Ground state of 11 particles with the image-screened repulsion 1/r − 1/√(r² + 1) in a 2D harmonic trap

11 identical classical particles move in 2 dimensions, each with the energy U = ρ²/2 at distance ρ from the centre. Each of the 55 pairs adds v = 1/r − 1/√(r² + 1), with r the straight-line distance. Enclose the lowest energy E₀ over all configurations.

Bounds, including the cost of any other n, are rounded outwards (lower ones down, upper ones up). Gaps come from the printed bounds, and shares of the gap are rounded so that they add up.

The tangent in r² at r = 1.62 gives v ≥ 0.21048 − 0.045142r² (rounded outwards). As Σ_pairs r² ≤ 11 Σρ², each particle is left with U − 0.496562ρ² ≥ 0, and E₀ ≥ 11.57. A regular 11-gon at ρ = 1.31 has the distances 0.738, 1.416, 1.98, 2.383, 2.593. Unrounded, they give v = 0.5502, 0.1292, 0.05423, 0.03268, 0.02582, with U = 0.85805, so E₀ ≤ 18.16.

The best of 600 numerical descents (one mirror line), with its particles grouped by ρ, and with distances and energies from the unrounded positions:
particles | ρ | azimuths φ (°) | nearest r | ΣU | Σv within
3 | 0.544 | 54 172 293 | 0.93 to 0.95 | 0.44398 | 1.00051
8 | 1.32 to 1.51 | 0 45 91 135 181 226 270 316 | 0.97 to 1.05 | 8.11923 | 2.61556
Pairs between rows add 3.70313. The total, verified and rounded up, gives E₀ ≤ 15.8825.

Let K(x, x′) = Σ_m K_m(ρ, ρ′) cos m(φ − φ′). If each K_m is a positive semidefinite form in a few functions of ρ, then Σ_ij K, with i = j included, is a sum of squares. Subtracting it and sharing the one-body terms among the pairs gives E₀ ≥ 55 min [v − 2K(x, x′) + W(x) + W(x′)] with W = [U − K(x, x)]/10. With functions adapted to the trial configuration above, a semidefinite program picks K at sampled positions, and the minimum is then bounded rigorously on small cells, and far out by the growth of U. Its dual, the relaxed optimum, is a pair distribution that no configuration need have. The table gives its (uncertified) particle count and mean ρ in zones cut midway between the rows above. Gaps are relative to 11a|v′(a)| = 7.24, with a = 0.990 the median nearest distance.
functions for m = 0, 1, … | relaxed optimum | lower bound | gap | seconds
3 1 1 | 6.22 at 0.71, 4.78 at 1.44 | 12.81 | 42% | 7.5
4 2 1 1 1 | 2.14 at 0.88, 8.86 at 1.15 | 14.37 | 21% | 8.5
5 3 3 2 2 1 1 | 3.27 at 0.59, 7.73 at 1.42 | 15.7925 | 1.2% | 9.2
6 5 4 4 3 3 2 2 1 1 1 | 3 at 0.55, 8 at 1.42 | 15.8753 | 0.099% | 9.7
8 6 6 5 5 5 4 4 3 3 2 2 2 1 1 1 | 2.99 at 0.54, 8.01 at 1.42 | 15.8784 | 0.057% | 21

A harmonic costs nothing on a thin ring where its own sum vanishes. On the trial's largest row, the unrounded angles give Σ_ij cos m(φ − φ′) = 0.0003, 0.0006, 0.04, 0.0002, 0.1, 0.005, 0.01, 63.41, 0.02, 0.02, 0.52, 0.002, 0.66, 0.02 for m = 1 to 14. Of the best kernel's gap of 0.0041 (with shares from unrounded values), 14% is the trial's Σ_ij K, led by m = 2 (4%) and m = 6 (3%). Passing from sampled positions to whole cells loses 62%, and the rest is pairs above the minimum.

The number n of particles with ρ < 0.9375 is 3 in the trial and 2.99 in the best kernel's relaxed optimum. Once n is fixed, pairs with two, one or no particles there can have separate minima. For n = 3 a new kernel gives 3 × 0.2907339 + 24 × 0.2889004 + 28 × 0.2881862 ≥ 15.8750. One more kernel is made for n = 0 to 2 together and one for n = 4 to 11 together (45 s in all), and each n takes the best bound from any kernel, the earlier ones included:
n | E, at least
0 | 16.1483
1 | 16.0679
2 | 15.9666
3 | 15.8784
4 | 15.9406
5 | 16.0255
6 to 11 | 16.1095
Every ground state thus has n = 3, and any other n costs at least 0.058 more. In all, 15.8784 ≤ E₀ ≤ 15.8825, a gap of 0.057% against the tangent's 60%.